Casimir bounds for Mn₉ as a ring of 3 diamonds

Sites 1, 4, 7 are Mn³⁺ (s = 2); sites 2, 3, 5, 6, 8, 9 are Mn⁴⁺ (s = 3/2). H = Σ J Sᵢ·Sⱼ over 15 bonds (model values, cm⁻¹):
J = 30 on 1–2, 1–3, 1–8, 1–9, 2–4, 3–4, 4–5, 4–6, 5–7, 6–7, 7–8, 7–9
J = 20 on 2–3, 5–6, 8–9
Bound E₀, the lowest of its 512,000 energies, by splitting H into solvable pieces.

Bounds are rounded outwards (lower ones down, upper ones up). Gaps, the slack and its shares come from the printed numbers.

If H is a sum of pieces, E₀ is at least the sum of their lowest eigenvalues. S(A) sums the spins on the sites A, so S(A)² = Σ s(s+1) + 2Σ Sᵢ·Sⱼ. Two such spins of sizes a and b, coupled to c (written a ⊗ b → c), have S(A)·S(B) = [c(c+1) − a(a+1) − b(b+1)]/2. Images are under the 48 symmetries generated by (8 9), (5 6), (2 3), (2 8)(3 9)(4 7) and (1 4)(5 8)(6 9).

Minimizing each bond, E₀ ≥ −12×30×(3/2)×(2 + 1) − 3×20×(3/2)×(3/2 + 1) = −1845. That would need S₁·S(2,3,8,9) = −4×4.5 = −18, below its minimum −14.

A star is a site with some of its neighbours. A linear program shares the couplings among stars:
  20 S₁·S(2,3,8,9) ≥ −20×2×(6 + 1) = −280; likewise S₄·S(2,3,5,6) and S₇·S(5,6,8,9)
  10 S₂·S(1,3,4) ≥ −10×(3/2)×(11/2 + 1) = −97.5; likewise S₃·S(1,2,4), S₅·S(4,6,7), S₆·S(4,5,7), S₈·S(1,7,9) and S₉·S(1,7,8)
Pairs in several pieces get their full J: 20 + 10 = 30 on 1–2; 2×10 = 20 on 2–3 (and pairs equivalent by symmetry). So E₀ ≥ −3×280 − 6×97.5 = −1425. No weights do better: ⟨Sᵢ·Sⱼ⟩ = −3.5 on 1–2, 1–3, 1–8, 1–9, 2–4, 3–4, 4–5, 4–6, 5–7, 6–7, 7–8, 7–9; −2.75 on 2–3, 5–6, 8–9 obeys all such inequalities at this energy. But it makes S(1,2,3)² = 13.5 + 2×(−2×3.5 − 2.75) = −6, below its minimum 0.

Adding triangles:
  20 S₁·S(2,3,8,9) ≥ −20×2×(6 + 1) = −280; likewise S₄·S(2,3,5,6) and S₇·S(5,6,8,9)
  5 S(1,2,3)² ≥ 0; likewise S(1,8,9)², S(2,3,4)², S(4,5,6)², S(5,6,7)² and S(7,8,9)²
Pairs in several pieces get their full J: 20 + 10 = 30 on 1–2; 2×10 = 20 on 2–3 (and pairs equivalent by symmetry). Subtract the squares' s(s+1) terms, 30×6 + 60×3.75 = 405. So E₀ ≥ −3×280 − 405 = −1245. Bicliques such as S(1,4)·S(2,3) gain nothing.

S(A)², S(B)² and S(A)·S(B) commute, so mixed pieces are solvable too, bonded or not:
  30 S₁·S(2,3,8,9) + 5 S(2,3,8,9)² is least at 2 ⊗ 6 → 4: 30×(−14) + 5×42 = −210 [3 images]
  −10 S₂·S₅ ≥ −10×(3/2)×(3/2) = −22.5; likewise S₂·S₆, S₂·S₈, S₂·S₉, S₃·S₅, S₃·S₆, S₃·S₈, S₃·S₉, S₅·S₈, S₅·S₉, S₆·S₈ and S₆·S₉
Pairs in several pieces get their full J: 2×10 = 20 on 2–3; 10 − 10 = 0 on 2–5 (and pairs equivalent by symmetry). Subtract the squares' s(s+1) terms, 60×3.75 = 225. So E₀ ≥ −3×210 − 12×22.5 − 225 = −1125.

Any state's mean energy bounds E₀ from above. A collinear state with 2, 3, 5, 6, 8, 9 down frustrates 2–3, 5–6, 8–9 and gives −12×90 + 3×45 = −945. In a coupled state Sᵢ acts as gᵢS(A) (projection theorem), with g = 1 at first. Joining A to B adds the energy K times the product S(A)·S(B), where K = Σ J gᵢgⱼ over the bonds between them:
  Align S(2,3,8,9) to 6: g = 1/4, inner bonds 2×20×2.25 = 90.
  Align S(4,7) to 4: g = 1/2.
  Align S(5,6) to 3: g = 1/2, inner bonds 20×2.25 = 45.
  S₁ with S(2,3,8,9), 2 ⊗ 6 → 4: product (20 − 6 − 42)/2 = −14, K = 4×30×(1/4) = 30, energy −420; g scales by (6 − 14)/20 = −2/5 and 7/5.
  S(1,2,3,8,9) with S(5,6), 4 ⊗ 3 → 7: product (56 − 20 − 12)/2 = 12, K = 0, energy 0; g scales by (20 + 12)/56 = 4/7 and 3/7.
  S(1,2,3,5,6,8,9) with S(4,7), 7 ⊗ 4 → 3: product (12 − 56 − 20)/2 = −32, K = 4×30×(1/5)×(1/2) + 4×30×(3/14)×(1/2) = 174/7, energy −5568/7.
So E₀ ≤ 90 + 45 − 420 − 5568/7 = −7563/7, with S = 3.

method | certified E₀ | relative gap to −1105.2
15 bonds | ≥ −1845.0 | 67%
+ 57 stars | ≥ −1425.0 | 29%
+ 6 triangles | ≥ −1245.0 | 13%
+ 3 bicliques | ≥ −1245.0 | 13%
15 pieces as above | ≥ −1125.0 | 1.8%
SDP, ⟨O†O⟩ ≥ 0 for O linear in the spins (5 moments, <0.1 s) | ≥ −1482.7 | 34%
SDP, O quadratic (52 moments, <0.1 s) | ≥ −1106.9 | 0.15%
collinear | ≤ −945.0 | 14%
coupled | ≤ −1080.4 | 2.2%
matrix-product state (30 multiplets kept, S = 3, 2 s) | ≤ −1105.2 | 0

Uncertified ⟨Sᵢ·Sⱼ⟩, averaged over images, in the matrix-product state (coupled state in brackets): −3.45 (−3.38) on 1–2, 2.25 (2.25) on 2–3. The last split's slack, −1105.2 + 1125 = 19.8, divides among its pieces by how far their means in that state (from unrounded correlations) exceed their minima:
piece | mean | minimum | share with images
−10 S₂·S₅ | −21.45 | −22.5 | 64%
30 S₁·S(2,3,8,9) + 5 S(2,3,8,9)² | −207.62 | −210 | 36%